Glauber dynamics of a lattice gas on the stack of kagome layers

Every site of the stack of kagome layers (each site has 4 in-plane bonds and 2 interlayer bonds) has a particle (●) or none (○). A configuration's weight has a factor 2 per in-plane bond with both ends occupied, 3 per interlayer bond with both ends occupied and 1/4 per particle. At rate 1 each site is redrawn given the rest. Bound the generator's least nonzero decay rate Δ, for all large periodic systems whose sides are multiples of 6 cells.

All bounds and ranges are rounded outwards (lower limits down, upper ones up). The percentage width comes from the printed bounds.

Dobrushin's bound. A one-site difference between two coupled copies heals at rate 1. It spreads to a neighbour no faster than its influence, the total variation by which it changes that neighbour's law. So Δ ≥ 1 − Σ influence. Throughout, outside neighbours are treated as independent, even if shared or adjacent, which only adds cases. A site's law, as one neighbour (the partner) changes, with one row for each value of its odds:
other neighbours | odds ●:○ without the partner | P(●) if the partner is ●, ○ | influence
in-plane bond (largest only):
in-plane ●●●, interlayer ○○ | 2:1 | 4/5, 2/3 | 2/15
in-plane ●●○, interlayer ●○ | 3:1 | 6/7, 3/4 | 3/28
in-plane ●●○, interlayer ○○ | 1:1 | 2/3, 1/2 | 1/6
in-plane ●○○, interlayer ●○ | 3:2 | 3/4, 3/5 | 3/20
in-plane ●○○, interlayer ○○ | 1:2 | 1/2, 1/3 | 1/6
in-plane ○○○, interlayer ●● | 9:4 | 9/11, 9/13 | 18/143
in-plane ○○○, interlayer ●○ | 3:4 | 3/5, 3/7 | 6/35
in-plane ○○○, interlayer ○○ | 1:4 | 1/3, 1/5 | 2/15
interlayer bond (largest only):
in-plane ●●●●, interlayer ○ | 4:1 | 12/13, 4/5 | 8/65
in-plane ●●●○, interlayer ○ | 2:1 | 6/7, 2/3 | 4/21
in-plane ●●○○, interlayer ● | 3:1 | 9/10, 3/4 | 3/20
in-plane ●●○○, interlayer ○ | 1:1 | 3/4, 1/2 | 1/4
in-plane ●○○○, interlayer ● | 3:2 | 9/11, 3/5 | 12/55
in-plane ●○○○, interlayer ○ | 1:2 | 3/5, 1/3 | 4/15
in-plane ○○○○, interlayer ● | 3:4 | 9/13, 3/7 | 24/91
in-plane ○○○○, interlayer ○ | 1:4 | 3/7, 1/5 | 8/35
Here 1 − (4·6/35 + 2·4/15) is about −0.22, so it fails.

Pairs. Minus the generator is a sum H of projectors hₓ = 1 − (conditional average over site x), which commute unless adjacent, so H² ≥ H + Σ{h,h′} over bonds. Also {h,h′} ≥ −c(h + h′), with c the two sites' maximal correlation given the rest. The largest distinct values:
bond | their odds without each other | joint weights | c²
in-plane | 3:4, 3:4 | [[9,6], [6,8]] | 36²/(15·14·15·14) = 36/1225
interlayer | 1:2, 1:2 | [[3,2], [2,4]] | 8²/(5·6·5·6) = 16/225
So the largest c on each bond equals the largest influence, and this gains nothing on Dobrushin.

The coefficient of h may depend on the other sites, which h leaves alone. An exact check shows {h,h′} + ah + a′h′ ≥ 0 with these a, listed by the site's odds without its partner, for partner ●, ○:
interlayer bond: 12:1 → 0.191, −0.015; 4:1 → 0.249, 0.013; 6:1 → 0.257, −0.007; 2:1 → 0.356, 0.027; 3:1 → 0.357, 0.004; 3:2 → 0.339, 0.066; 3:4 → 0.396, 0.134; 1:1 → 0.416, 0.076; 1:2 → 0.442, 0.173; 1:4 → 0.483, 0.331
in-plane bond: 18:1 → 0.133, −0.018; 6:1 → 0.17, −0.005; 9:1 → 0.138, −0.008; 9:2 → 0.108, 0.018; 9:4 → 0.182, 0.03; 2:1 → 0.221, 0.027; 3:1 → 0.19, 0.015; 3:2 → 0.231, 0.04; 3:4 → 0.284, 0.074; 1:1 → 0.277, 0.052; 1:2 → 0.328, 0.072; 1:4 → 0.351, 0.063
Over its bonds, a site's a add up, for example, to 2·0.027 + 0.027 + 3·0.277 = 0.912 amid in-plane ●●●○, interlayer ○○; 0.004 + 0.416 + 2·0.015 + 2·0.231 = 0.912 amid in-plane ●●○○, interlayer ●○; 2·0.076 + 2·0.052 + 2·0.328 = 0.912 amid in-plane ●●○○, interlayer ○○; 2·0.339 + 3·0.018 + 0.182 = 0.914 amid in-plane ●○○○, interlayer ●●; 0.066 + 0.442 + 3·0.04 + 0.284 = 0.912 amid in-plane ●○○○, interlayer ●○; 2·0.173 + 3·0.072 + 0.351 = 0.913 amid in-plane ●○○○, interlayer ○○; 0.134 + 0.483 + 4·0.074 = 0.913 amid in-plane ○○○○, interlayer ●○. The largest possible sum is 0.914, so Δ ≥ 0.086.

Clusters. A semidefinite program shares the products in H² among the bonds and the connected sets of k sites, so that each set's Σb{h,h′} + Σah is ≥ 0 for every boundary. Then Δ ≥ 1 − Σa, summed over the sets that contain a site.
k | shapes | boundary cases | Δ ≥ (each a constant) | Δ ≥ (each a depends on the neighbours) | unknowns in the latter | seconds
2 | 2 | 133 | fails (≈ −0.22) | 0.0908 | 44 | 0.08
3 | 4 | 2235 | fails (≈ −0.17) | 0.179 | 241 | 5
Without the positive products of non-neighbours, k = 3 gives 0.121.

Upper bound. Δ ≤ ⟨H²⟩/⟨H⟩ for any test function. Take Σεₓuₓ, with u = 1, 0 on ●, ○ and ε of one sign. With dₓ = hₓuₓ, the ratio is 1 + 2Σ_bonds Re(ε*ε′)⟨dd′⟩/Σ_sites |ε|²⟨d²⟩. Each average lies between its extremes over all boundary conditions of a surrounding patch:
patch | ⟨d²⟩ | ⟨dd′⟩ in-plane | ⟨dd′⟩ interlayer | Δ ≤
12 sites (0.04 s) | 0.032 to 0.154 | −0.0227 to −0.0009 | −0.0327 to −0.0018 | 0.954
14 sites (0.06 s) | 0.032 to 0.126 | −0.0183 to −0.001 | −0.0267 to −0.0018 | 0.940
20 sites (1 s) | 0.0327 to 0.0958 | −0.0091 to −0.00102 | −0.0119 to −0.0019 | 0.918
Per cell, the last is 1 + (−12·0.00102 − 6·0.0019)/(3·0.0958). So 0.179 ≤ Δ ≤ 0.918, a width of 81% of the upper bound.